A ladder of bounds on the lowest ¹A₁, ³A₁ and ³B₂ levels of He₂H₂⁴⁺ (triangle with a tail, R = 1.5 bohr)

Two electrons move in the continuum around fixed nuclei: H(1), H(2) and He(1) form an equilateral triangle of side R, and He(2) is a distance R beyond He(1), on the line from the triangle's centre, where R = 1.5. In atomic units Ĥ = h₁ + h₂ + 1/r₁₂, with h = −∇²/2 − 1/r_H(1) − 1/r_H(2) − 2/r_He(1) − 2/r_He(2). Energies omit the nuclear repulsion, 1/1.5 + 2·2/1.5 + 4/1.5 + 2·2/2.898 ≈ 7.380. The point group is C2v, with H(1) at (0, 0.75, −1.37), H(2) at (0, −0.75, −1.37), He(1) at (0, 0, −0.07) and He(2) at (0, 0, 1.43). In each of the sectors ¹A₁ (totally symmetric), ³A₁ and ³B₂ (transforming like y), the levels are E₀ ≤ E₁ ≤ …, with each multiplet counted once. Enclose E₀.

Bounds are rounded outwards (lower ones and ρ down, upper ones up). Percentage gaps come from the printed numbers.

The simplest bound unites the centres. With the hydrogen-like g_A = −∇²/2 − 6/r_A, h = (1/6)g_H(1) + (1/6)g_H(2) + (1/3)g_He(1) + (1/3)g_He(2), so dropping the repulsion and filling each g's shells gives at least −36 for singlets (1s²) and −22.5 for triplets (1s 2s). The states of h below −0.9 are counted by the eigenvalues above 1 of its Birman–Schwinger kernel. Expanding that in 2024 Sturmians, with a bound on the rest, shows that eigenvalue number 28 is at most 0.979, so there are only 27: 12×a₁ + 6×b₂ + 6×b₁ + 3×a₂. Gaussian orbitals |i⟩ approximate those, and 3×b₁ + 2×b₂ + 5×a₁ + a₂ more allow for correlation. Bounds on their residuals prove h ≥ Σ eᵢ|i⟩⟨i| − 0.9(1 − P), where P projects on all 38. These are the main ones used below, with their radius about the centre of charge, their mean inverse distance from each kind of centre (which shows where they sit) and their e:

orbital | √⟨r²⟩ | ⟨1/r_H(1)⟩ | ⟨1/r_He(1)⟩ | ⟨1/r_He(2)⟩ | e
1a₁ | 0.932 | 0.62 | 1.85 | 0.89 | −4.747
2a₁ | 1.50 | 0.51 | 0.91 | 1.75 | −3.817
3a₁ | 1.74 | 0.98 | 0.93 | 0.56 | −2.846
1b₂ | 1.65 | 0.74 | 0.76 | 0.49 | −2.627
2b₂ | 2.1 | 0.62 | 0.57 | 0.60 | −2.000
4a₁ | 2.2 | 0.44 | 0.63 | 0.57 | −1.953
3b₂ | 3.1 | 0.39 | 0.48 | 0.37 | −1.400

¹A₁ has 17·18/2 (a₁⊗a₁) + 8·9/2 (b₂⊗b₂) + 9·10/2 (b₁⊗b₁) + 4·5/2 (a₂⊗a₂) = 244 configurations. ³A₁ has 17·16/2 (a₁⊗a₁) + 8·7/2 (b₂⊗b₂) + 9·8/2 (b₁⊗b₁) + 4·3/2 (a₂⊗a₂) = 206 configurations. ³B₂ has 17·8 (a₁⊗b₂) + 9·4 (b₁⊗a₂) = 172 configurations. Without repulsion a configuration has its bare energy, the sum of its e. A state with an electron outside P is only known to lie above −4.747 − 0.9 = −5.647, a ceiling on every bound from these orbitals. Bazley's projection restores part of the repulsion: by Cauchy–Schwarz, 1/r₁₂ is at least the operator that is (Q r₁₂ Q)⁻¹ on a set Q of configurations and 0 elsewhere, so that replacement lowers every level.

Alone in Q, a configuration is lifted by 1/⟨r₁₂⟩, which is less than its true ⟨1/r₁₂⟩, while the others stay at their bare energies. The lowest few are:

sector | configuration | bare | ⟨r₁₂⟩ | bare + 1/⟨r₁₂⟩ | ⟨1/r₁₂⟩
¹A₁ | (1a₁)² | −4.747 − 4.747 = −9.494 | 1.171 | −8.64 | 1.16
¹A₁ | 1a₁ 2a₁ | −4.747 − 3.817 = −8.564 | 1.290 | −7.79 | 1.05
¹A₁ | (2a₁)² | −3.817 − 3.817 = −7.634 | 1.509 | −6.97 | 1.03
¹A₁ | 1a₁ 3a₁ | −4.747 − 2.846 = −7.593 | 1.812 | −7.04 | 0.820
³A₁ | 1a₁ 2a₁ | −4.747 − 3.817 = −8.564 | 1.825 | −8.02 | 0.622
³A₁ | 1a₁ 3a₁ | −4.747 − 2.846 = −7.593 | 1.929 | −7.07 | 0.598
³A₁ | 1a₁ 4a₁ | −4.747 − 1.953 = −6.700 | 2.218 | −6.25 | 0.522
³A₁ | 2a₁ 3a₁ | −3.817 − 2.846 = −6.663 | 2.637 | −6.28 | 0.466
³B₂ | 1a₁ 1b₂ | −4.747 − 2.627 = −7.374 | 1.887 | −6.84 | 0.619
³B₂ | 1a₁ 2b₂ | −4.747 − 2.000 = −6.747 | 2.130 | −6.28 | 0.544
³B₂ | 2a₁ 1b₂ | −3.817 − 2.627 = −6.444 | 2.241 | −6.00 | 0.521
³B₂ | 1a₁ 3b₂ | −4.747 − 1.400 = −6.147 | 3.045 | −5.82 | 0.412

With Q made of all configurations of the lowest orbitals (160 s in all), each sector's first two levels are bounded as follows:

orbitals | size of Q in ¹A₁ | E₀ ≥ | E₁ ≥ | size of Q in ³A₁ | E₀ ≥ | E₁ ≥ | size of Q in ³B₂ | E₀ ≥ | E₁ ≥
1 | 1 | −8.641 | −8.564 | 0 | −8.564 | −7.593 | 0 | −7.374 | −6.747
2 | 3 | −8.619 | −7.758 | 1 | −8.017 | −7.593 | 0 | −7.374 | −6.747
3 | 6 | −8.591 | −7.753 | 3 | −7.999 | −7.069 | 0 | −7.374 | −6.747
4 | 7 | −8.588 | −7.752 | 3 | −7.999 | −7.069 | 3 | −6.838 | −6.747
6 | 10 | −8.584 | −7.750 | 4 | −7.999 | −7.068 | 6 | −6.833 | −6.276
9 | 21 | −8.573 | −7.721 | 12 | −7.989 | −7.062 | 10 | −6.829 | −6.274
13 | 38 | −8.568 | −7.718 | 25 | −7.987 | −7.053 | 23 | −6.815 | −6.271
27 | 126 | −8.562 | −7.707 | 99 | −7.983 | −7.049 | 90 | −6.813 | −6.258
32 | 175 | −8.544 | −7.685 | 143 | −7.976 | −7.034 | 122 | −6.808 | −6.254
38 | 244 | −8.528 | −7.660 | 206 | −7.969 | −7.029 | 172 | −6.804 | −6.244

For a normalized ψ of K symmetrized correlated Gaussians, λ = ⟨Ĥ⟩ is an upper bound and r = (Ĥ − λ)ψ is the residual. If λ < ρ ≤ E₁, then (Ĥ − E₀)(Ĥ − ρ) ≥ 0, which gives Temple's E₀ ≥ λ − ‖r‖²/(ρ − λ). Even with half its kinetic energy, h is certified to stay above −7.2. So with T the electrons' kinetic energy and any s > 0, Ĥ + c ≥ (T + s)/2 for c = 14.4 + s/2. Dividing the product by Ĥ + c discounts the residual's short wavelengths, and gives the weighted bound E₀ ≥ λ − μ(ρ + c)/(ρ − λ) for a certified μ ≥ 2⟨r|(T + s)⁻¹|r⟩. Both norms are rounded up far enough to cover the rounding of λ.

¹A₁ has ρ = −7.66, s = 2 and c = 15.4:

K | λ | ‖r‖² | μ | Temple's bound | weighted bound | seconds
4 | −8.335 | 7.95 | 0.266 | −20.2 | −11.386 | 0.2
8 | −8.429 | 5.58 | 0.0995 | −15.69 | −9.431 | 0.3
16 | −8.463 | 3.29 | 0.0292 | −12.57 | −8.745 | 1.0
32 | −8.4745 | 1.81 | 0.00559 | −10.70 | −8.5277 | 2.0
64 | −8.47656 | 0.718 | 0.000801 | −9.356 | −8.48416 | 5.1
128 | −8.476825 | 0.352 | 8.37×10⁻⁵ | −8.908 | −8.477619 | 16
256 | −8.4768526 | 0.134 | 8.50×10⁻⁶ | −8.641 | −8.4769332 | 68

In the last row ρ − λ = 0.8168526, so the weighted bound subtracts 8.50×10⁻⁶·7.74/0.8168526 ≤ 0.0000806.

³A₁ has ρ = −7.029, s = 2 and c = 15.4:

K | λ | ‖r‖² | μ | Temple's bound | weighted bound | seconds
4 | −7.830 | 8.33 | 0.215 | −18.3 | −10.077 | 0.1
8 | −7.914 | 6.29 | 0.0867 | −15.03 | −8.735 | 0.3
16 | −7.944 | 4.04 | 0.0236 | −12.36 | −8.160 | 0.5
32 | −7.9530 | 1.54 | 0.00385 | −9.62 | −7.9879 | 1.3
64 | −7.95450 | 0.812 | 0.000484 | −8.832 | −7.95888 | 4.1
128 | −7.954664 | 0.225 | 6.34×10⁻⁵ | −8.198 | −7.955238 | 12
256 | −7.9546852 | 0.133 | 6.33×10⁻⁶ | −8.099 | −7.9547425 | 52

In the last row ρ − λ = 0.9256852, so the weighted bound subtracts 6.33×10⁻⁶·8.371/0.9256852 ≤ 0.0000573.

³B₂ has ρ = −6.244, s = 5 and c = 16.9:

K | λ | ‖r‖² | μ | Temple's bound | weighted bound | seconds
4 | −6.662 | 4.75 | 0.162 | −18.1 | −10.792 | 0.09
8 | −6.740 | 3.28 | 0.0614 | −13.36 | −8.060 | 0.2
16 | −6.771 | 2.28 | 0.0210 | −11.10 | −7.196 | 0.6
32 | −6.7814 | 1.14 | 0.00499 | −8.91 | −6.8804 | 1.4
64 | −6.7835 | 0.637 | 0.000925 | −7.97 | −6.8018 | 3.8
128 | −6.78389 | 0.275 | 0.000150 | −7.294 | −6.78686 | 14
256 | −6.783958 | 0.105 | 2.12×10⁻⁵ | −6.979 | −6.784377 | 52

In the last row ρ − λ = 0.539958, so the weighted bound subtracts 2.12×10⁻⁵·10.656/0.539958 ≤ 0.000419.

Here are the lower bounds together. In brackets is each one's gap to the best upper bound, relative to the ionization energy (the ion's ground energy, from a separate trial function, less this level's upper bound: −4.744 + 8.476 = 3.732 for ¹A₁, −4.744 + 7.954 = 3.210 for ³A₁, −4.744 + 6.783 = 2.039 for ³B₂).

method | ¹A₁ | ³A₁ | ³B₂
united centres | −36 (737%) | −22.5 (453%) | −22.5 (771%)
bare | −9.494 (27%) | −8.564 (19%) | −7.374 (29%)
Bazley, one configuration | −8.641 (4.4%) | −8.017 (1.9%) | −6.844 (2.9%)
Bazley, 38 orbitals | −8.528 (1.4%) | −7.969 (0.45%) | −6.804 (0.98%)
Temple | −8.641 (4.4%) | −8.099 (4.5%) | −6.979 (9.6%)
weighted | −8.4769332 (0.0022%) | −7.9547425 (0.0018%) | −6.784377 (0.021%)
E₀ ∈ | [−8.4769332, −8.4768526] | [−7.9547425, −7.9546852] | [−6.784377, −6.783958]

³A₁ − ¹A₁ is in [0.5221101, 0.5222480], and the first row whose bound on ³A₁ proves that order is "Bazley, one configuration". ³B₂ − ¹A₁ is in [1.6924756, 1.6929752], and the first row whose bound on ³B₂ proves that order is "bare". Adding at least 7.380 for the centres puts ¹A₁ above −1.097, at least 2.903 above separated ground-state He⁺ + He⁺ + H⁺ + H⁺ (−2 − 2 = −4). Adding at least 7.380 for the centres puts ³A₁ above −0.575, at least 3.425 above separated ground-state He⁺ + He⁺ + H⁺ + H⁺. The lowest triplet is ³A₁, as the same methods give ³B₂ ≥ −6.784377, ³B₁ ≥ −6.617 and ³A₂ ≥ −5.867. The last trial functions have these means, which are not bounds (Σ runs over the electrons, and equivalent centres are averaged):

state | kinetic energy | r₁₂ | 1/r₁₂ | Σ1/r_H(1) | Σ1/r_He(1) | Σ1/r_He(2)
¹A₁ | 3.450 | 1.47 | 0.880 | 1.200 | 3.133 | 2.070
³A₁ | 4.266 | 1.94 | 0.583 | 1.157 | 2.641 | 2.604
³B₂ | 3.086 | 2.09 | 0.554 | 1.352 | 2.424 | 1.436